Three-photon Rabi model with a Kerr term: can a converged truncation be trusted?

A doublet (σz = ±1, σ₊ = σ₋† = |↑⟩⟨↓|) couples to an untruncated oscillator a. In units of a's quantum,
H = a†a + 0.5σz + 0.008a†²a² + 0.1(a³ + a†³)(σ₊ + σ₋).
Among the states that H connects to |0,↓⟩ (no quanta), the lowest level seems to settle when a few are kept. Is that plateau the sector's ground energy?

Bounds are rounded outwards (lower ones down, upper ones up). Gaps and percentages come from the printed numbers.

a³σ₊ annihilates |0,↓⟩, and a†³σ₊ and a†³σ₋ alternately generate |0,↓⟩, |3,↑⟩, |6,↓⟩, |9,↑⟩, |12,↓⟩, …. In this chain d(n) = ⟨n|H|n⟩ and β(n) = ⟨n−1|H|n⟩², counting sites from 0.
|6j,↓⟩: d(2j) = 6j − 0.5 + 0.008(6j)(6j−1) = 0.288j² + 5.952j − 0.5, β(2j) = 0.01(6j)(6j−1)(6j−2).
|6j+3,↑⟩: d(2j+1) = (6j+3) + 0.5 + 0.008(6j+3)(6j+2) = 0.288j² + 6.24j + 3.548, β(2j+1) = 0.01(6j+3)(6j+2)(6j+1).
Thus d = −0.5, 3.548, 5.74, 10.076, 12.556, 17.18, 19.948, 24.86, … and β = 0, 0.06, 1.2, 5.04, 13.2, 27.3, 48.96, 79.8, ….

Cut after sites 1, 2, 3, 4, 6 and 8, the chain gives the upper bounds −0.51476825, −0.51549720, −0.51556041, −0.51556772, −0.51556903 and −0.51556909.

Further along, a flat wave of alternating sign has about this energy:
n | (d(n) + d(n+1))/2 | β(n+1) | β(n+2) | mean d minus both √β
2 | 7.908 | 5.04 | 13.2 | 2.03
4 | 14.868 | 27.3 | 48.96 | 2.65
10 | 39.204 | 327.36 | 428.4 | 0.413
20 | 91.284 | 2382.66 | 2745.6 | −9.93
40 | 238.644 | 18157.26 | 19530 | −35.9
100 | 1026.324 | 275433.06 | 283723.2 | −31.1
200 | 3491.124 | 2181666.06 | 2214445.2 | 526
400 | 12740.724 | 17366532.06 | 17496889.2 | 4390

For any weight q > 0, a link can lower the energy by at most qψ(n)² + (β/q)ψ(n−1)², by a completed square. So H ≥ diag R, with R(n) = d(n) − q(n) − β(n+1)/q(n+1) and q(0) = 0. The weights q(2j) = 0.00625(6j)(6j−1) and q(2j+1) = 0.00625(6j+3)(6j+2) give
R(2j) = 0.288j² + 5.952j − 0.5 − 0.00625(6j)(6j−1) − 1.6(6j+1) = 0.063j² − 3.6105j − 2.1,
R(2j+1) = 0.288j² + 6.24j + 3.548 − 0.00625(6j+3)(6j+2) − 1.6(6j+4) = 0.063j² − 3.5475j − 2.8895.
So the lowest energy is E ≥ R(58) = −53.8215.

Now keep up to 107 sites exact. Positive Schur pivots on those sites prove each lower bound. With S = d(0) − E ≈ 46.4:
last site kept | lower (pivots) | upper (chain cut there) | gap/S | time
13 | −53.9 (tail) | −0.5 | 1.2 | 8 ms
25 | −53.9 (tail) | −3.0 | 1.1 | 8 ms
43 | −53.9 (tail) | −21.8 | 0.69 | 9 ms
62 | −53.3 | −38.3 | 0.32 | 10 ms
83 | −47.91 | −46.30 | 0.035 | 10 ms
106 | −46.93020 | −46.92987 | 7.1e-6 | 10 ms
(tail): set by the least R further out.

So the plateau is misleading: E lies at least 46.41 below −0.51556909. The last trial state peaks on site 69, |207,↑⟩, with ⟨a†a⟩ ≈ 207 and ⟨σz⟩ ≈ −0.001, where the chain cut after site 8 has ⟨a†a⟩ ≈ 0.0130 and ⟨σz⟩ ≈ −0.992 (uncertified). The first bound is short by 15% of S.